Local energies for atoms coupled to cavities on a graph of eight sites and 15 bonds

The bonds ⟨ij⟩ are 1–2, 1–3, 2–3, 2–4, 2–5, 2–6, 3–5, 3–6, 3–7, 3–8, 4–5, 4–6, 5–6, 5–8, 6–7. N bosonic excitations hop by −Σ t(bᵢ†bⱼ + bⱼ†bᵢ). On sites 1, 7 and 8 a two-level atom holds at most one, at energy δ, and elsewhere a cavity holds any number, at energy 0. Enclose the lowest eigenvalue E₀ for
  (a) N = 2; t = 3; δ = 4
  (b) N = 2; t = 3 on 1–2, 5–8, 6–7, 1 on 1–3, 2–5, 2–6, 3–7, 3–8, 5–6 and 2 elsewhere; δ = −3

Bounds are rounded outwards (lower ones down, upper ones up). Percentages come from the rounded numbers as printed.

(a) Use the symmetric wavefunction ψ of the N positions, labelled by the sites' occupations. A hop from a site with n bosons then carries a factor n. No off-diagonal element is positive, so by Perron–Frobenius some ground state is nonnegative and has every symmetry. Up to the site permutations (1 7 8)(2 6 5) and (1 7)(2 6), the amplitudes (with their weights) are ψ₁ on 11000000 (6), ψ₂ on 10100000 (6), ψ₃ on 10010000 (6), ψ₄ on 10001000 (12), ψ₅ on 10000010 (6), ψ₆ on 02000000 (3), ψ₇ on 01100000 (6), ψ₈ on 01010000 (6), ψ₉ on 01001000 (6), ψ₁₀ on 00200000 (1), ψ₁₁ on 00110000 (2), ψ₁₂ on 00020000 (1). The weight w counts the configurations that share an amplitude, times N!/Π nᵢ!. H is symmetric for the squared norm Σ wψ², and ⟨H⟩ = Σ wψ(Hψ)/Σ wψ². On the amplitudes, H acts as
  (Hψ)₁ = 4ψ₁ − 3ψ₂ − 3ψ₃ − 6ψ₄ − 3ψ₆ − 3ψ₇
  (Hψ)₂ = −3ψ₁ + 4ψ₂ − 6ψ₄ − 6ψ₅ − 3ψ₇ − 3ψ₁₀
  (Hψ)₃ = −3ψ₁ + 4ψ₃ − 6ψ₄ − 3ψ₈ − 3ψ₁₁
  (Hψ)₄ = −3ψ₁ − 3ψ₂ − 3ψ₃ + ψ₄ − 3ψ₅ − 3ψ₇ − 3ψ₉
  (Hψ)₅ = −6ψ₂ − 6ψ₄ + 8ψ₅
  (Hψ)₆ = −6ψ₁ − 6ψ₇ − 6ψ₈ − 12ψ₉
  (Hψ)₇ = −3ψ₁ − 3ψ₂ − 6ψ₄ − 3ψ₆ − 6ψ₇ − 6ψ₉ − 3ψ₁₀ − 3ψ₁₁
  (Hψ)₈ = −3ψ₃ − 3ψ₆ − 6ψ₈ − 6ψ₉ − 3ψ₁₁ − 3ψ₁₂
  (Hψ)₉ = −6ψ₄ − 6ψ₆ − 6ψ₇ − 6ψ₈ − 6ψ₉
  (Hψ)₁₀ = −18ψ₂ − 18ψ₇
  (Hψ)₁₁ = −9ψ₃ − 9ψ₇ − 9ψ₈
  (Hψ)₁₂ = −18ψ₈
The row sums are −14, −17, −11, −17, −4, −30, −33, −24, −30, −36, −27, −18, so E₀ ≥ −36 (Gershgorin).

For any positive ψ, the lowest level is a weighted average of the entry-by-entry ratios Hψ/ψ, as the overlap of ψ with that nonnegative ground state shows. So the least ratio is a lower bound (Barta), while ⟨H⟩ is an upper bound. ψ = (2, 2, 2, 2, 1, 5, 5, 4, 5, 5, 4, 3) gives Hψ = (−46, −46, −34, −49, −16, −126, −126, −96, −126, −126, −99, −72), with ratios −23, −23, −17, −24.5, −16, −25.2, −25.2, −24, −25.2, −25.2, −24.75, −24. The least gives E₀ ≥ −126/5 = −25.2, and ⟨H⟩ = (−552 − 552 − 408 − 1176 − 96 − 1890 − 3780 − 2304 − 3780 − 630 − 792 − 216)/(24 + 24 + 24 + 48 + 6 + 75 + 150 + 96 + 150 + 25 + 32 + 9) = −5392/221 ≤ −24.3981.

ψ = (29, 29, 22, 30, 11, 82, 82, 60, 82, 82, 60, 44) gives Hψ = (−709, −709, −539, −735, −266, −2010, −2010, −1476, −2016, −1998, −1476, −1080), with ratios of about −24.45, −24.45, −24.5, −24.5, −24.18, −24.51, −24.51, −24.6, −24.59, −24.37, −24.6, −24.55. The least gives E₀ ≥ −123/5 = −24.6, and ⟨H⟩ = (−123366 − 123366 − 71148 − 264600 − 17556 − 494460 − 988920 − 531360 − 991872 − 163836 − 177120 − 47520)/(5046 + 5046 + 2904 + 10800 + 726 + 20172 + 40344 + 21600 + 40344 + 6724 + 7200 + 1936) ≤ −24.5337.

Hence −24.6 ≤ E₀ ≤ −24.5337, a gap of 0.27% of the trial energy's depth below the best unsymmetrized configuration (at 0). Numerically (uncertified) E₀ ≈ −24.5340, so the lower bound has over 99% of the slack.

(b) Now
  (Hψ)₁ = −3ψ₁ − 2ψ₂ − 2ψ₃ − 2ψ₄ − 3ψ₆ − ψ₇
  (Hψ)₂ = −2ψ₁ − 3ψ₂ − 4ψ₄ − 2ψ₅ − 3ψ₇ − ψ₁₀
  (Hψ)₃ = −2ψ₁ − 3ψ₃ − 4ψ₄ − 3ψ₈ − ψ₁₁
  (Hψ)₄ = −ψ₁ − 2ψ₂ − 2ψ₃ − 4ψ₄ − 3ψ₅ − ψ₇ − 3ψ₉
  (Hψ)₅ = −2ψ₂ − 6ψ₄ − 6ψ₅
  (Hψ)₆ = −6ψ₁ − 4ψ₇ − 4ψ₈ − 4ψ₉
  (Hψ)₇ = −ψ₁ − 3ψ₂ − 2ψ₄ − 2ψ₆ − 2ψ₇ − 4ψ₉ − 2ψ₁₀ − 2ψ₁₁
  (Hψ)₈ = −3ψ₃ − 2ψ₆ − 2ψ₈ − 4ψ₉ − 2ψ₁₁ − 2ψ₁₂
  (Hψ)₉ = −6ψ₄ − 2ψ₆ − 4ψ₇ − 4ψ₈ − 2ψ₉
  (Hψ)₁₀ = −6ψ₂ − 12ψ₇
  (Hψ)₁₁ = −3ψ₃ − 6ψ₇ − 6ψ₈
  (Hψ)₁₂ = −12ψ₈
The row sums are −13, −15, −13, −16, −14, −18, −18, −15, −18, −18, −15, −12, so E₀ ≥ −18.

ψ = (4, 4, 3, 4, 3, 5, 5, 4, 5, 5, 4, 3) gives Hψ = (−54, −62, −49, −63, −50, −80, −82, −61, −80, −84, −63, −48), with ratios of about −13.5, −15.5, −16.33, −15.75, −16.67, −16, −16.4, −15.25, −16, −16.8, −15.75, −16. The least gives E₀ ≥ −84/5 = −16.8, and ⟨H⟩ = (−1296 − 1488 − 882 − 3024 − 900 − 1200 − 2460 − 1464 − 2400 − 420 − 504 − 144)/(96 + 96 + 54 + 192 + 54 + 75 + 150 + 96 + 150 + 25 + 32 + 9) = −5394/343 ≤ −15.7259.

ψ = (11, 14, 10, 14, 12, 16, 18, 13, 17, 19, 14, 10) gives Hψ = (−175, −217, −161, −220, −184, −258, −283, −204, −274, −300, −216, −156), with ratios of about −15.91, −15.5, −16.1, −15.71, −15.33, −16.125, −15.72, −15.69, −16.12, −15.79, −15.43, −15.6. The least gives E₀ ≥ −129/8 = −16.125, and ⟨H⟩ = (−11550 − 18228 − 9660 − 36960 − 13248 − 12384 − 30564 − 15912 − 27948 − 5700 − 6048 − 1560)/(726 + 1176 + 600 + 2352 + 864 + 768 + 1944 + 1014 + 1734 + 361 + 392 + 100) ≤ −15.7727.

Hence −16.125 ≤ E₀ ≤ −15.7727, a gap of 3.6% of the trial energy's depth below the best unsymmetrized configuration (at −6). Numerically E₀ ≈ −15.7786, so the lower bound has 98% of the slack.